Local energies of the spin-1 Ising sawtooth chain with single-ion anisotropy and a field along x

Each cell n ∈ ℤ has spins aₙ and bₙ of length 1 (ħ = 1), and

H = Σₙ [aᶻₙbᶻₙ + bᶻₙaᶻₙ₊₁ + aᶻₙaᶻₙ₊₁ − 0.25 [(aᶻₙ)² + (bᶻₙ)²] − 2 (aˣₙ + bˣₙ)].

Bound the ground-state energy per cell, e, by Barta's inequality with Jastrow functions.

Bounds are rounded outwards (lower ones down, upper ones and ⟨H⟩ up). Gaps come from the printed bounds.

No off-diagonal element in the z basis is positive. The ground state is then nonnegative, so for any ψ > 0, e is an average of the local energy Hψ/ψ per cell over configurations, and at least its minimum. For spins of length s and z component m, put ψ = φ Π √binomial(2s, s + m). A step from m to m ± 1 then contributes s ∓ m in place of a square root. A pattern lists the sites in the order a₁, b₁, a₂, … and repeats. In patterns, +, 0 and − are m = 1, 0 and −1.

For φ = 1 the local energy is −1.5 on ++, −3.25 on +0, −5.5 on +−, −4.25 on 0+, −5.375 on ++−0 and −5.25 on +0−0, and a search of all patterns finds nothing lower than −5.5.

For φ = Πₙ u^((aᶻₙ)²) v^((bᶻₙ)²), lowering aᶻₙ multiplies φ by u^(−2aᶻₙ + 1); lowering bᶻₙ, by v^(−2bᶻₙ + 1) (with the values before the move).

pattern | local energy | at u = 4/3, v = 6/5
++ | 2.5 − 2(u⁻¹ + v⁻¹) | −0.6667
+0 | 0.75 − 2(u⁻¹ + v) | −3.1500
+− | −1.5 − 2(u⁻¹ + v⁻¹) | −4.6667
0+ | −0.25 − 2(v⁻¹ + u) | −4.5833
00 | −2(v + u) | −5.0667
+0−0 | −1.25 − 2(u⁻¹ + v) | −5.1500
+−0− | −1.375 − u⁻¹ − 2v⁻¹ − u | −5.1250

Each piece of the local energy depends on at most three consecutive spins, so a configuration is a path through overlapping words, and the lowest is a cycle. The table shows a few, including the lowest from a search of them all, the pattern +0−0, so e ≥ −5.15.

For φ = Πₙ u^((aᶻₙ)²) v^(aᶻₙbᶻₙ + bᶻₙaᶻₙ₊₁) w^((bᶻₙ)²), lowering aᶻₙ multiplies φ by u^(−2aᶻₙ + 1) v^(−bᶻₙ₋₁ − bᶻₙ); lowering bᶻₙ, by v^(−aᶻₙ − aᶻₙ₊₁) w^(−2bᶻₙ + 1).

pattern | local energy | at u = 4/3, v = 6/7, w = 13/12
++ | 2.5 − 2(u⁻¹v⁻² + v⁻²w⁻¹) | −2.0545
+0 | 0.75 − 2u⁻¹ − v⁻²w − v²w | −3.0205
+− | −1.5 − 2(u⁻¹v² + v²w⁻¹) | −3.9584
0+ | −0.25 − 2w⁻¹ − uv⁻² − uv² | −4.8906
++−+ | −1.5 − u⁻¹v⁻² − u⁻¹v² − 2w⁻¹ | −4.91801
+0−0 | −1.25 − 2(u⁻¹ + w) | −4.9167
+−0− | −1.375 − u⁻¹v² − 2vw⁻¹ − 0.5(uv⁻² + uv²) | −4.9056

With words of three spins, the search finds no cycle below the pattern ++−+, so e ≥ −4.9181.

For φ = Πₙ u^((aᶻₙ)²) v^(aᶻₙbᶻₙ + bᶻₙaᶻₙ₊₁) w^(aᶻₙaᶻₙ₊₁) t^((bᶻₙ)²), lowering aᶻₙ multiplies φ by u^(−2aᶻₙ + 1) v^(−bᶻₙ₋₁ − bᶻₙ) w^(−aᶻₙ₋₁ − aᶻₙ₊₁); lowering bᶻₙ, by v^(−aᶻₙ − aᶻₙ₊₁) t^(−2bᶻₙ + 1).

pattern | local energy | at u = 8/7, v = 13/16, w = 11/14, t = 10/9
++ | 2.5 − 2(u⁻¹v⁻²w⁻² + v⁻²t⁻¹) | −4.5206
+0 | 0.75 − 2u⁻¹w⁻² − v⁻²t − v²t | −4.5013
+− | −1.5 − 2(u⁻¹v²w⁻² + v²t⁻¹) | −4.5596
0+ | −0.25 − 2t⁻¹ − uv⁻² − uv² | −4.5357
++0+ | 0.625 − u⁻¹v⁻² − 2v⁻¹t⁻¹ − 0.5(uv⁻²w⁻² + uv²w²) | −4.5508
+000 | −0.125 − u⁻¹ − v⁻¹t − vt − 0.5(uw⁻² + uw²) | −4.5487
+−0− | −1.375 − u⁻¹v² − 2vt⁻¹ − 0.5(uv⁻²w² + uv²w⁻²) | −4.5606
+000+− | −7/12 − (4/3)u⁻¹vw⁻¹ − (2/3)(v⁻¹t + vt + v²t⁻¹) − (1/3)(uw⁻² + uw²) | −4.5517
+0−+0− | −4/3 − (4/3)(u⁻¹vw + vt⁻¹) − (2/3)(t + u) | −4.5558

With words of five spins, the search finds no cycle below the pattern +−0−, so e ≥ −4.5606.

A matrix-product state of bond dimension 16 gives e ≤ −4.453. Each row below optimizes one factor for every product of z components of its type and of even degree. Distances count places in the order above. The factors printed above were simplified, so a row of the same type can do better. A gap is the distance to −4.453 as a fraction of that bound's depth below the infinite-temperature energy of −1/3.

products | factors | e ≥ | gap | some lowest patterns | ⟨H⟩ in ψ | time
one site | 2 | −5.131 | 16% | 00, +0−0, 0+−+ | −4.185 | 0.01 s
pairs, distance ≤ 1 | 4 | −4.909 | 11% | 0+, ++−+, +0−0 | −4.335 | 0.01 s
pairs, distance ≤ 2 | 6 | −4.554 | 2.5% | ++, ++0+, +000 | −4.4494 | 0.04 s
pairs, distance ≤ 3 | 8 | −4.531 | 1.9% | +0−0, ++0++−, +−0+0− | −4.4516 | 0.07 s
pairs, distance ≤ 4 | 10 | −4.500 | 1.1% | +0−0, 0+−+, ++−−0−−+ | not computed | 0.4 s
degree ≤ 4, distance ≤ 1 | 6 | −4.900 | 11% | 0+, 00, ++−+ | −4.333 | 0.01 s
degree ≤ 4, distance ≤ 2 | 16 | −4.534 | 2.0% | ++, +0, 0+ | −4.4497 | 0.05 s

So local energies and that state give −4.500 ≤ e ≤ −4.453. The lower bound comes from the optimized factors of the row “pairs, distance ≤ 4”, by a separate certificate that is not printed. For comparison, locally translation-invariant density matrices on four spins give e ≥ −4.493 (0.06 s). Altogether, with those density matrices, −4.493 ≤ e ≤ −4.453.